Bottom of the lowest band, from local energies, in a hexagonal lattice with plane group p6

A particle in the infinite continuum has H = −∇² + V, where

V = −2 C₁ − C₂ − C₃
C₁ = cos x + cos y + cos(x − y)
C₂ = cos 2x + cos 2y + cos(2x − 2y)
C₃ = cos(3x − 2y) + cos(2x + y) + cos(x − 3y)

The coordinates are the phases bᵢ·r of the cell's reciprocal basis, so ∇² = ∂x² + ∂x∂y + ∂y², with energies in units of ħ²b₁²/2m. Reciprocal vectors G = (h, j) have integer entries, and |G|² = h² + hj + j². Bound the least energy E₀, which is measured from V's mean.

Bounds are rounded outwards (lower ones down, upper ones up). Percentages come from the printed numbers.

Term by term, V ≥ v = −(2×3 + 1×3 + 1×3) = −12. To improve on E₀ ≥ −12, write H = (∇ + ∇S)†·(∇ + ∇S) + ε, with S real and periodic. Here ε = V + ∇²S − |∇S|² is the local energy of exp(−S). The first term is nonnegative and annihilates exp(−S), so min ε ≤ E₀ ≤ max ε (Barta).

Build S from C₁, C₂ and C₃. Each symmetrized wave C below has −∇²C = tC, so its coefficient in ∇Cᵢ·∇Cⱼ is that in CᵢCⱼ times (tᵢ + tⱼ − t)/2.

wave | t | size at most
C₁ | 1 | 3
C₂ | 4 | 3
C₃ | 7 | 3
C₄ = cos(2x − y) + cos(x − 2y) + cos(x + y) | 3 | 3
C₅ = cos(3x − y) + cos(2x − 3y) + cos(x + 2y) | 7 | 3
C₆ = cos 3x + cos 3y + cos(3x − 3y) | 9 | 3
C₇ = cos(4x − 2y) + cos(2x − 4y) + cos(2x + 2y) | 12 | 3
C₈ = cos(4x − y) + cos(3x − 4y) + cos(x + 3y) | 13 | 3
C₉ = cos(4x − 3y) + cos(3x + y) + cos(x − 4y) | 13 | 3
C₁₀ = cos 4x + cos 4y + cos(4x − 4y) | 16 | 3
C₁₁ = cos(5x − 2y) + cos(3x − 5y) + cos(2x + 3y) | 19 | 3
C₁₂ = cos(5x − y) + cos(4x − 5y) + cos(x + 4y) | 21 | 3
C₁₃ = cos(5x − 4y) + cos(4x + y) + cos(x − 5y) | 21 | 3
C₁₄ = cos(6x − 4y) + cos(4x + 2y) + cos(2x − 6y) | 28 | 3

C₁² = 3/2 + C₁ + C₄ + (1/2) C₂, so |∇C₁|² = 3/2 + (1/2) C₁ − (1/2) C₄ − (1/2) C₂
C₁C₂ = (1/2) C₁ + C₄ + (1/2) C₅ + (1/2) C₃ + (1/2) C₆, so ∇C₁·∇C₂ = C₁ + C₄ − (1/2) C₅ − (1/2) C₃ − C₆
C₁C₃ = (1/2) C₄ + (1/2) C₂ + (1/2) C₅ + (1/2) C₆ + (1/2) C₇ + (1/2) C₉, so ∇C₁·∇C₃ = (5/4) C₄ + C₂ + (1/4) C₅ − (1/4) C₆ − C₇ − (5/4) C₉
C₂² = 3/2 + C₂ + C₇ + (1/2) C₁₀, so |∇C₂|² = 6 + 2 C₂ − 2 C₇ − 2 C₁₀
C₂C₃ = (1/2) C₁ + (1/2) C₄ + (1/2) C₆ + (1/2) C₈ + (1/2) C₁₁ + (1/2) C₁₃, so ∇C₂·∇C₃ = (5/2) C₁ + 2 C₄ + (1/2) C₆ − (1/2) C₈ − 2 C₁₁ − (5/2) C₁₃
C₃² = 3/2 + C₃ + C₁₂ + (1/2) C₁₄, so |∇C₃|² = 21/2 + (7/2) C₃ − (7/2) C₁₂ − (7/2) C₁₄

For S = s₁C₁ + s₂C₂ + s₃C₃, ε has mean −1.5 s₁² − 6 s₂² − 10.5 s₃², and its terms include C₁ times −2 − s₁ − 0.5 s₁² − 2 s₁s₂ − 5 s₂s₃, C₂ times −1 − 4 s₂ + 0.5 s₁² − 2 s₁s₃ − 2 s₂² and C₃ times −1 − 7 s₃ + s₁s₂ − 3.5 s₃².

The coefficients −2, −0.25 and −1/7 would make ∇²S cancel V. Tuned for a term-by-term estimate, S = −0.057 C₂ − 0.15 C₃ gives
ε = −0.255744 − 2.04275 C₁ − 0.778498 C₂ − 0.02875 C₃ − 0.0342 C₄ − 0.00855 C₆ + 0.006498 C₇ + 0.00855 C₈ + 0.006498 C₁₀ + 0.0342 C₁₁ + 0.07875 C₁₂ + 0.04275 C₁₃ + 0.07875 C₁₄.
The waves add up to at most 9.447 in size, so E₀ ≥ −9.71.

Tuned for the true minimum, S = −1.3 C₁ − 0.15 C₂ + 0.01 C₃ gives
ε = −2.67105 − 1.9275 C₁ + 0.426 C₂ − 0.87535 C₃ + 0.4935 C₄ + 0.2015 C₅ + 0.385 C₆ + 0.019 C₇ − 0.0015 C₈ − 0.0325 C₉ + 0.045 C₁₀ − 0.006 C₁₁ + 0.00035 C₁₂ − 0.0075 C₁₃ + 0.00035 C₁₄.
Subdivision proves −6.531 ≤ ε ≤ 3.3 everywhere.

Since min ε is concave in S, it can be maximized numerically, and then proved by subdivision. The listed waves join S in order of their terms' sizes in the last ε above. The shortfall is measured from the upper end of −6.455208 ≤ E₀ ≤ −6.455207, which Ritz's method and a Schur complement give in 453 fully symmetric functions (the ground state is positive, so it has that symmetry).

waves in S | rounded coefficients of C₁, C₂, C₃ | E₀ ≥ | relative shortfall | time
C₁, C₂ and C₃ | −1.3, −0.15, 0.02 | −6.502 | 0.72% | 75 ms
+ C₄, C₆ | −1.6, −0.06, −0.03 | −6.4634 | 0.13% | 0.5 s
+ C₅, C₉, C₁₀ | −1.6, −0.03, −0.05 | −6.45602 | 0.013% | 0.9 s

Second-order perturbation theory gives −2²×(3/2)/1 − 1²×(3/2)/4 − 1²×(3/2)/7 ≈ −6.589, which is provably too low, by about 2.1% of |E₀|.

Scale V by λ, and compare the first row's bound and relative shortfall with those of the Schur complement on the 6 functions of least t, which lowers λV among the rest to a floor proved afresh for each λ. Barta's bounds use the unrounded coefficients.

λ | E₀ at most | floor of λV | rounded coefficients in S | Barta | Schur
0.25 | −0.6604 | −3 | −0.56, −0.020, −0.022 | −0.750 (14%) | −0.6640 (0.55%)
1 | −6.455207 | −12 | −1.3, −0.15, 0.02 | −6.502 (0.72%) | −7.213 (12%)
4 | −36.179 | −48 | −3.2, −0.22, 0.03 | −36.191 (0.033%) | −47.5 (31%)
16 | −167.6759 | −192 | −6.9, −0.35, 0.04 | −167.6802 (0.0026%) | −217 (29%)

Barta's bound is the higher only at λ = 1, 4 and 16.